The best shape of cluster for the attractive Hubbard model on the simple cubic lattice at n = 1/4

Spin-½ electrons move on an infinite three-dimensional lattice. The bond vectors, in the lattice basis, are (1,0,0), (0,1,0), (0,0,1). Each site has six bonds.

  H = −Σ_bonds t T_ij + Σ_sites U d_i,

with T_ij = Σ_σ (c†_iσ c_jσ + h.c.), n_i = n_i↑ + n_i↓ and d_i = n_i↑ n_i↓. Here t = 1 and U = −4. There are n = 1/4 electrons per site, and e is the ground-state energy per site.

Which of these clusters of six sites gives the highest lower bound on e? Sites are named by position, so 100 is the site at (1,0,0).
  (a) 001 002 010 101 110 111
  (b) 001 002 010 011 100 101
  (c) 010 011 012 021 101 111
  (d) 010 011 012 101 111 121
  (e) 001 010 011 012 021 111
  (f) 001 002 010 011 101 102
  (g) 000 001 010 011 100 111
  (h) 000 001 010 101 110 111
  (i) 000 001 010 011 100 101

Bounds are rounded outwards (lower ones down, upper ones up), and a tiny safety margin can shift even round values. Gaps come from the printed numbers.

Averaging a ground state over the lattice's symmetries keeps its energy and gives equivalent terms equal means. So if a cluster operator h has the same total coefficient, for each type of term, as one cell of H − μ Σ n_i, then e − 0.25μ = ⟨h⟩, which is at least the lowest level λ of h over all sectors of particle number and Sᶻ. Each bound has its own best μ, and a cluster's means refer to a mixture of the lowest states of h with the right density. A cell has three bonds, so with the sites numbered as listed, equal weights are:
cluster | bonds | shape | weight of a bond | of a site
(a) | 12 14 35 46 56 | path | 3/5 | 1/6
(b) | 12 14 16 34 56 | tree | 3/5 | 1/6
(c) | 12 23 24 26 56 | tree | 3/5 | 1/6
(d) | 12 23 25 45 56 | tree | 3/5 | 1/6
(e) | 13 23 34 35 36 | star | 3/5 | 1/6
(f) | 12 14 15 26 34 56 | 4-ring, two dangling sites | 1/2 | 1/6
(g) | 12 13 15 24 34 46 | 4-ring, two dangling sites | 1/2 | 1/6
(h) | 12 13 24 35 46 56 | 6-ring | 1/2 | 1/6
(i) | 12 13 15 24 26 34 56 | two 4-rings | 3/7 | 1/6

Upper bounds come from trial states. Uncorrelated sites, filled at random so as to minimize just the on-site terms, have energy −0.5. A BCS state (on-site pair amplitudes up to 0.13) gives e ≤ −1.0784. Separate rods holding 2/3 of the bonds, in matrix-product states of bond dimension 50, give e ≤ −0.9357. A gap is the distance from a lower bound to −1.0784, relative to the energy −0.5 + 1.0784 = 0.5784 gained over the uncorrelated sites.

Each bound is at its best μ. N lists the particle numbers in one optimal mixture, with uncertified probabilities.
cluster | equal weights | optimized weights | gap | N | seconds
(a) | −1.7642 | −1.6174 | 93% | 0 (0.25), 2 (0.75) | 0.3
(b) | −1.8927 | −1.6117 | 92% | 0 (0.25), 2 (0.75) | 0.3
(c) | −2.0314 | −1.6083 | 92% | 0 (0.249), 2 (0.749), others (0.002) | 0.3
(d) | −1.9525 | −1.6104 | 92% | 0 (0.25), 2 (0.75) | 0.2
(e) | −2.1844 | −1.6067 | 91% | 0 (0.25), 2 (0.75) | 0.2
(f) | −1.7669 | −1.6109 | 92% | 0 (0.248), 2 (0.749), others (0.003) | 0.3
(g) | −1.8092 | −1.6107 | 92% | 0 (0.25), 2 (0.75) | 0.2
(h) | −1.6173 | −1.6173 | 93% | 0 (0.25), 2 (0.75) | 0.1
(i) | −1.6740 | −1.6098 | 92% | 0 (0.25), 2 (0.75) | 0.2

Cluster (e) is best after optimization, while with equal weights (h) is best. More bonds do not settle it: (i) has 7, against 5 in (e). Reweighting helps (e) most, by 0.5777.

The weights of (a), at μ = −6.47, round to
  h = −0.51(T_12 + T_35)/2 − 1.5(T_14 + T_56)/2 − 0.99 T_46 − 1.33(d_1 + d_5)/2 − 0.03(d_2 + d_3)/2 − 2.64(d_4 + d_6)/2 + 2.16(n_1 + n_5)/2 + 0.4(n_2 + n_3)/2 + 3.91(n_4 + n_6)/2.
With 0, 1, 2, … electrons the lowest levels are about 0.000, 0.046, 0.0002, 0.10, 0.18, 0.46, 0.68, 1.38, 1.90, 3.29, 4.40, 6.95, 8.94. The proved minimum gives e ≥ −0.0001 − 6.47 × 0.25 = −1.6176. A separate certificate, not shown, has less rounded coefficients, and its own minimum over all particle numbers gives −1.6174.

The weights of (c), at μ = −6.43, round to
  h = −2.07(T_12 + T_23 + T_24)/3 − 0.82 T_26 − 0.11 T_56 − 1.18(d_1 + d_3 + d_4)/3 − 2.34 d_2 + 0.11 d_5 − 0.59 d_6 + 2.11(n_1 + n_3 + n_4)/3 + 3.31 n_2 + 0.02 n_5 + 0.99 n_6.
The levels are about 0.000, −0.005, −0.001, 0.036, 0.16, 0.76, 1.12, 1.74, 2.09, 2.88, 3.32, 6.72, 8.86. The proved minimum gives e ≥ −0.0054 − 6.43 × 0.25 = −1.6129. A separate certificate with less rounded coefficients gives −1.6083.

For (e), at μ = −6.43, h is the sum over rows of the coefficient times the average of the operators.
operators | equal share | mean at equal shares (uncertified) | optimized coefficient, rounded
d_i, total −4:
  d_1, d_2, d_4, d_5, d_6 | 5/6 | 0.01 | −1.57
  d_3 | 1/6 | 0.24 | −2.43
n_i, total 6.43:
  n_1, n_2, n_4, n_5, n_6 | 5/6 | 0.13 | 3
  n_3 | 1/6 | 0.83 | 3.43
The terms that leave no choice add −3(T_13 + T_23 + T_34 + T_35 + T_36)/5.
The levels are about 0.000, 0.07, 0.001, 0.53, 0.84, 1.38, 1.69, 2.23, 2.53, 3.09, 3.38, 6.83, 8.86. The proved minimum gives e ≥ −0.0001 − 6.43 × 0.25 = −1.6076. A separate certificate with less rounded coefficients gives −1.6067. Equal weights let ⟨n_3⟩ exceed ⟨n_1⟩ by 0.70, and the optimum brings both to about 0.25.

The gap 0.5283 of (e) splits among the terms of H by the difference of their uncertified means:
term | coefficient per site | mean in the bound | in the best trial state | part of the gap
T_ij | −3 | 0.4908 | 0.3149 | 0.528
d_i | −4 | 0.0336 | 0.0335 | 0.0004

Two shapes can share H, each adding its own λ. Pairing (e) with (a), (b), (c), (d), (f), (g), (h) or (i) gains nothing at this precision.

Result: −1.6067 ≤ e ≤ −1.0784, a gap of 91%. The lower bound comes from the separate certificate for cluster (e).

With U set to zero, the optimized bounds become (a) −1.5001, (b) −1.5001, (c) −1.5001, (d) −1.5001, (e) −1.5001, (f) −1.5001, (g) −1.5001, (h) −1.5001 and (i) −1.5001, so now (a), (b), (c), (d), (e), (f), (g), (h) and (i) tie for best.